Extended Bose–Hubbard model on the stacked kagome lattice at filling 1

Each site of the infinite stacked kagome lattice (kagome layers directly above one another) holds any number of bosons, n = b†b. A site has 4 in-plane bonds and 2 interlayer bonds.
H = −Σ_in-plane K_ij − 3 Σ_interlayer K_ij + (3/2) Σ_in-plane n_i n_j + (9/2) Σ_interlayer n_i n_j + Σ u_i, with K_ij = b_i†b_j + h.c. and u = 30n(n − 1).
Bound e, the lowest energy per site at mean density ⟨n⟩ = 1.

Bounds and percentage ranges are rounded outwards (lower ends down, upper ends up). Gaps and other percentages come from the printed numbers.

Anderson's bound writes H as a sum of overlapping cluster Hamiltonians h, each at least its lowest level. A chemical potential handles the density: replacing u by v = u − 17.4n shifts e by −17.4. Each h conserves N = Σ n, so small N can be diagonalized (levels at or near the minimum are rounded down, to certified floors). For the tail of large N, h is bounded by a sum of one-site floors, since ±K_ij ≤ n_i + n_j, and n_i n_j ≥ 0.
An in-plane bond has h = −K₁₂ + (3/2)n₁n₂ + 0.1(v₁ + v₂). On |1, 1⟩, |2, 0⟩ (symmetrized) it is [−1.98, −2; −2, 2.52]. For N = 0…2 the lowest levels are 0, −2.7401, −2.7404. For whole n the floor is 3n² − 5.74n ≥ 3n − 5.74 on each end, so h ≥ 3N − 11.48, which is at least −2.48 from N = 3 on.
An interlayer bond has 3 times the h of an in-plane bond.
So e ≥ 17.4 + 2 × (−2.7404) − 8.2212 ≥ 3.698.

For the star of bonds around a site, let h be 0.75u − 27.38n at the centre, plus the mean of 0.07u − 3.43n − 2K + 3n n_centre over its 4 in-plane neighbours, plus the mean of 0.18u − 8.26n − 3K + 4.5n n_centre over its 2 interlayer neighbours. For N = 0…10 the lowest levels are 0, −27.609, −30.149, −32.058, −32.373, −32.596, −32.723, −32.7344, −32.147, −31.39, −30.477, and none is below −29.382 from there to N = 23. For whole n the floor is 22.5n² − 54.88n ≥ 3n − 35.38 on the centre, 0.525n² − 1.8825n ≥ 3n − 11.2875 on each of 4 tips and 2.7n² − 8.33n ≥ 3n − 11.86 on each of 2 tips, so h ≥ 3N − 104.25, which is at least −32.25 from N = 24 on. The stars add up to H with u replaced by u − 39.07n, so e ≥ 39.07 − 32.7344 ≥ 6.335.

Trial states bound e from above. The best Gutzwiller product of one-site states that was found has n = 1. On-site energy 0, neighbours' interaction 7.5 and hopping 0 give e ≤ 7.500. Products of clusters of 2 sites, holding 1/2 of the interlayer bonds, give 7.180. Those of 3 sites, holding 2/3 of the interlayer bonds, give 7.072. Those of 4 sites, holding 3/4 of the interlayer bonds, give 7.017. A pair gas starts from n = 1 everywhere, with energy 7.5. Exciting a bond to (|2, 0⟩ + |0, 2⟩)/√2 costs Δ = 117/2 and 111/2, with matrix element τ = 2 and 6 on in-plane and interlayer bonds. Let ψ be the square root of a distribution that excites disjoint bonds with weight y² each, y = 0.033 and 0.1. As ψ ≥ 0 and no off-diagonal element of H is positive, other hops can be dropped, and a bond that is excited with probability w adds at most w(Δ − 2τ/y). The monomer–dimer recursion gives w ≥ 0.001039 and 0.009629. With 2 and 1 bonds per site that adds at most −0.751, so e ≤ 6.749.

In the table, a cluster's bonds first have equal weights within a class, each with its share of its ends. Then each u, n, K_ij and n_i n_j gets its own weight. The chemical potential is optimized for every entry. Sectors up to the listed N (lower for a row's smaller clusters) are certified one by one, on symmetric states, which hold the lowest level by Perron–Frobenius. A star's rim is the bonds among its tips. Gaps from the reweighted bounds to 6.749 are relative to T = 1.41, the size of the retained hopping energy in the pair gas.
clusters | sites | N ≤ | states in the largest sector | e ≥ (equal) | e ≥ (reweighted) | gap | seconds
bonds | 2, 2 | 24 | 13 | 3.698 | 3.698 | 216% | 0.1
triangles + interlayer bonds | 3, 2 | 6 | 7 | 4.298 | 4.318 | 172% | 0.09
4-rings | 4 | 8 | 45 | 5.430 | 5.430 | 94% | 0.05
stars | 7 | 26 | 35841 | 6.101 | 6.335 | 29% | 46
stars with their rims | 7 | 26 | 76636 | 5.865 | 6.335 | 29% | 110

Once averaged over the lattice's symmetries, a state has the same ⟨n⟩, ⟨u⟩ and ⟨K⟩ throughout each class, and reweighting exploits that. The optimum of the equally weighted stars has these uncertified averages:
part | averages | its best share of the class's u or K
α: 1 site of degree 6 | ⟨n⟩ = 1.00, ⟨u⟩ = 2.47 | 0.75
β: 4 sites of degree 1 | ⟨n⟩ = 1.00, ⟨u⟩ = 0.46 | 0.07
γ: 2 sites of degree 1 | ⟨n⟩ = 1.00, ⟨u⟩ = 1.42 | 0.18
4 in-plane bonds α–β | ⟨K⟩ = 0.37 | 1.00
2 interlayer bonds α–γ | ⟨K⟩ = 0.75 | 1.00
After reweighting, ⟨u⟩ = 1.77 on sites, ⟨K⟩ = 0.42 on in-plane bonds and ⟨K⟩ = 0.66 on interlayer bonds. Leaving the weights of n or of u unoptimized gives 6.232 or 6.101. With all weights free, also making equivalent sites agree on every P(n) up to n = 4 adds nothing visible. At the reweighted optimum (6.335) the 7-site cluster has N = 7. Thus 6.335 ≤ e ≤ 6.749, and the Gutzwiller bound is too high by 53% to 83% of T.

With the hopping scaled by s, using reweighted 4-rings:
s | e ≥ | Gutzwiller e ≤ | its largest |⟨b⟩|
1/4 | 7.374 | 7.500 | 0
1/2 | 6.993 | 7.500 | 0
3/4 | 6.346 | 7.500 | 0
5/4 | 4.252 | 7.176 | 0.52
3/2 | 2.839 | 6.259 | 0.67
2 | −0.542 | 3.475 | 0.80
As e is concave in s, the true hopping energy at s = 1 is at least (−0.542 − 6.749)/1 = −7.291 and at most (6.749 − 7.374)/0.75 < −0.833.